Two unequal rooms joined by two doors

The hard box 0 < x < 7, 0 < y < 4 has a thin hard wall at x = 5, open for 0 < y < 1 and 2 < y < 3. Bound the lowest levels of the continuum −∇².

Bounds, including those on the lowest level's shift, are rounded outwards (lower ones down, upper ones up). Gaps, percentages and the shift come from the printed numbers.

Without the wall, the first levels are 65π²/784 = 0.8183 and 113π²/784 = 1.423. With the doors shut, the first is 41π²/400 = 1.011634. At energy E, the mode sin qy with q = mπ/4 has κ = √(q² − E), and with unit value at the wall and zero at both ends, its slope drops there by D = κ(coth 5κ + coth 2κ).

Weinstein's method lowers the levels by relaxing ψ = 0 on the wall to the single condition ∫gψ dy = 0. Take g = 7 on (1, 1.25), 5 on (1.25, 1.75), 12 on (1.75, 2), 10 on (3, 3.25) and 2 on (3.25, 4), so that G = ∫g sin qy dy = [7 cos(q) − 2 cos(5q/4) + 7 cos(7q/4) − 12 cos(2q) + 10 cos(3q) − 8 cos(13q/4) − 2 cos(4q)]/q. At E = 0.992:

m | κ | D | G | G²/D ≤
1 | 0.612495i | −7.505 | 8.639 | −9.944
2 | 1.2147 | 2.448 | 0.787 | 0.254
3 | 2.135334 | 4.272 | 0.269 | 0.017
4 | 2.9795 | 5.959 | −6.041 | 6.125
5 | 3.7986 | 7.597 | 0.434 | 0.025
6 | 4.606 | 9.212 | 2.730 | 0.810
7 | 5.407 | 10.81 | −2.382 | 0.525
8 | 6.204 | 12.41 | 0.477 | 0.019
9 | 6.998 | 14.00 | 1.818 | 0.237
10 | 7.791 | 15.58 | 0.9085 | 0.053

The later terms add at most 1.811, for a total of at most −0.068. A negative total means that the constraint removes the one level below E, so λ₁ ≥ 0.992. From above, let ψ solve −∇²ψ = Eψ in each room. Across the doors it is piecewise linear, with 0 at the ends and 1 at 0.5 and 3 at 2.5. Its transform is F = [4 sin(q/2) − 2 sin(q) − 6 sin(2q) + 12 sin(5q/2) − 6 sin(3q)]/q². At E = 1:

m | κ | D | F | F²D ≤
1 | 0.61899i | −13.05 | 1.557 | −31.63
2 | 1.2114 | 2.442 | −0.6715 | 1.11
3 | 2.1335 | 4.268 | −0.100 | 0.05
4 | 2.978 | 5.956 | 1.621 | 15.66
5 | 3.7975 | 7.595 | −0.080 | 0.05
6 | 4.605 | 9.210 | −0.435 | 1.75
7 | 5.406 | 10.81 | 0.803 | 6.98
9 | 6.997 | 13.99 | −0.486 | 3.31
10 | 7.790 | 15.58 | 0.157 | 0.39
11 | 8.581 | 17.16 | 0.017 | 0.01

The modes that the table skips have F = 0. The later terms add at most 1.44, for a total of at most −0.88. This has the sign of ∫|∇ψ|² − Eψ², so λ₁ ≤ 1. With several functions of each kind the sums become matrices, whose negative eigenvalues count the levels. The first row below starts afresh, with a constant g on each piece of wall and a single hat function in each door, and later rows subdivide these, most finely near the wall's tips.

functions g, ψ | λ₁ | λ₂ | λ₃ | λ₄ | λ₁'s gap/shift | time
2, 2 | 0.986 to 1.000 | 2.047 to 2.138 | 2.68 to 2.85 | 2.849 to 2.900 | 81% | 0.1 s
7, 5 | 0.9923 to 0.9968 | 2.092 to 2.121 | 2.777 to 2.825 | 2.855 to 2.872 | 26% | 0.1 s
14, 12 | 0.9938 to 0.9950 | 2.102 to 2.110 | 2.795 to 2.808 | 2.858 to 2.863 | 7.0% | 0.3 s
31, 29 | 0.994327 to 0.994413 | 2.105 to 2.107 | 2.801 to 2.803 | 2.859 to 2.861 | 0.50% | 0.6 s

The shift of λ₁ from the shut room is 0.01722 to 0.01731, and the table divides by the first. That is 8.9% of what removing the wall would give, with 50% of it open.